Six-state clock model on the NbO net, with J₁, J₂ and J₃

The infinite NbO net consists of the integer points (x, y, z) with one or two odd coordinates, with metric R² = x² + y² + z². Each site has an angle φ that is a multiple of 60°, and H = Σ 2J cos(φᵢ − φⱼ), counting each pair once, with couplings labelled by symmetry class.

class | R² | example | pairs per site
1 | 1 | (1,0,0) to (1,1,0) | 2
2 | 2 | (1,0,0) to (0,1,0) | 4
3 | 3 | (1,1,0) to (0,0,1) | 4

Bound the ground-state energy per site, E₀, for (J₁, J₂, J₃) = (3, −1, −1), (−3, 2, −1) and (−5, 3, 1).

With spatial averages C = ⟨2cos(φᵢ − φⱼ)⟩, the energy per site is E = 2J₁C₁ + 4J₂C₂ + 4J₃C₃. An inequality that holds in every state of a small cluster can be averaged over all the cluster's symmetry images. That makes it a linear constraint on these moments in any configuration, periodic or not. Below, a, b, c, … are the values on a cluster's sites, in order, and brackets give the classes of their pairs. Each step adds a constraint that the last optimum violates, and minimizes E again. The steps were picked from a wider search, with the final certificate known.

For (3, −1, −1), E = 6C₁ − 4C₂ − 4C₃. Term by term, E ≥ −28 at the moments (C₁, C₂, C₃) = (−2, 2, 2).
On the right triangle a (1,0,0), b (1,1,0), c (0,0,1) [ab in class 1; ac in 2; bc in 3], with [ab] for 2cos(a − b), 2[ab] − [ac] − [bc] ≥ −4 in all 6³ states, so L₁ = 4 + 2C₁ − C₂ − C₃ ≥ 0. It was −4 at the last optimum; now linear programming gives E ≥ −16 at (0, 2, 2).
On the sites of L₁, [ab] − 2[ac] − [bc] ≥ −4 in all 6³ states, so L₂ = 4 + C₁ − 2C₂ − C₃ ≥ 0. It was −2; now E ≥ −44/3 at (−2/3, 2/3, 2).
On the sites of L₁, [ab] − [ac] − 2[bc] ≥ −4 in all 6³ states, so L₃ = 4 + C₁ − C₂ − 2C₃ ≥ 0. It was −4/3; now E ≥ −14 at (−1, 1, 1).
On the rectangle a (0,1,0), b (1,1,0), c (0,0,1), d (1,0,1) [ab, cd in 1; ac, bd in 2; ad, bc in 3], [ab] − [ac] − [ad] − [bc] − [bd] + [cd] ≥ −4 in all 6⁴ states, so L₄ = 2 + C₁ − C₂ − C₃ ≥ 0. It was −1; now E ≥ −12 at (−2, 2, −2).
The certificate is E + 12 = 4L₄ + 2(2 + C₁), in which no term is negative. From above, a search of periodic cells suggests φ = 180° where x + y + z ≡ 0 mod 2; otherwise φ = 0° (6-site cell). Per cell 2cos(φᵢ − φⱼ) sums to −24 over 12, 48 over 24 and −48 over 24 pairs, which matches the optimum, so E₀ = −12.
Relative to the ordering energy (a uniformly random configuration’s energy minus this one’s), 12, the gap went 133%, 33%, 22%, 17%, 0, and dropping one constraint reopens it to 17% (L₄). For general couplings the multipliers are −4J₃ on L₄, 2J₁ + 4J₃ on (2 + C₁) and 4J₃ − 4J₂ on (2 − C₂). Varying J₂ alone, the proof holds for J₂ ≤ −1.

For (−3, 2, −1), E = −6C₁ + 8C₂ − 4C₃. With L₁ to L₄, E ≥ −36 at (2, −2, 2).
On (1,0,0), (0,1,0), (0,0,1) [all pairs in class 2], [ab] + [ac] + [bc] ≥ −3 in all 6³ states, so L₅ = 1 + C₂ ≥ 0. It was −1; now E ≥ −28 at (2, −1, 2).
On (1,0,0), (0,1,0), (1,1,0) [ac, bc in 1; ab in 2], 2[ab] − 3[ac] − 3[bc] ≥ −8 in all 6³ states, so L₆ = 4 − 3C₁ + C₂ ≥ 0. It was −3; now E ≥ −22 at (1, −1, 2).
On the sites of L₁, −[ab] + [ac] − 2[bc] ≥ −4 in all 6³ states, so L₇ = 4 − C₁ + C₂ − 2C₃ ≥ 0. It was −2; now E ≥ −18 at (1, −1, 1).
On a (1,0,0), b (0,1,0), c (1,1,0), d (0,0,1), e (1,0,1), add these lines, whose means follow the arrows:
  −([ac] + [ae]) − 2([bc] + [de]) → −6C₁
  2([bd] + [ce]) + [ab] + [ad] → 6C₂
  −2([be] + [cd]) → −4C₃
Over 6⁵ states the least sum is −8, so L₈ = 4 − 3C₁ + 3C₂ − 2C₃ ≥ 0. It was −4; now E ≥ −10 at (1, −1, −1).
The certificate is E + 10 = 2L₅ + 2L₈. Take φ = 240° at (1,0,0); φ = 120° at (0,1,0); otherwise φ = 0°, with periods (1,1,1), (1,−1,1), (−1,1,1) (3-site cell). Per cell 2cos(φᵢ − φⱼ) sums to −6 over 6, −12 over 12 and 24 over 12 pairs, and the moments are (−1, −1, 2), so E₀ = −10.
Relative to the ordering energy, 10, the gap went 260%, 180%, 120%, 80%, 0, and dropping one constraint reopens it to 20% (L₅) or 80% (L₈).

For (−5, 3, 1), E = −10C₁ + 12C₂ + 4C₃. With L₁ to L₈, E ≥ −30 at (1, −1, −2).
The certificate is E + 30 = (26/3)L₅ + (10/3)L₆ + 4(2 + C₃). Take φ = 300° at (0,0,1); φ = 240° at (1,0,1); φ = 180° at (1,0,0); φ = 120° at (1,1,0); φ = 60° at (0,1,0); otherwise φ = 0°, with periods (2,0,0), (0,2,0), (0,0,2) (6-site cell). Per cell 2cos(φᵢ − φⱼ) sums to 12 over 12, −24 over 24 and −48 over 24 pairs, which matches the optimum, so E₀ = −30.
Relative to the ordering energy, 30, dropping one constraint reopens the gap to 29% (L₅) or 22% (L₆). As C₁ = 1 + (1/3)L₅ − (1/3)L₆, any configuration within ε of E₀ has 1 − (1/10)ε ≤ C₁ ≤ 1 + (1/26)ε.

The searches whose results were kept took 0.1 s, with candidate clusters already listed.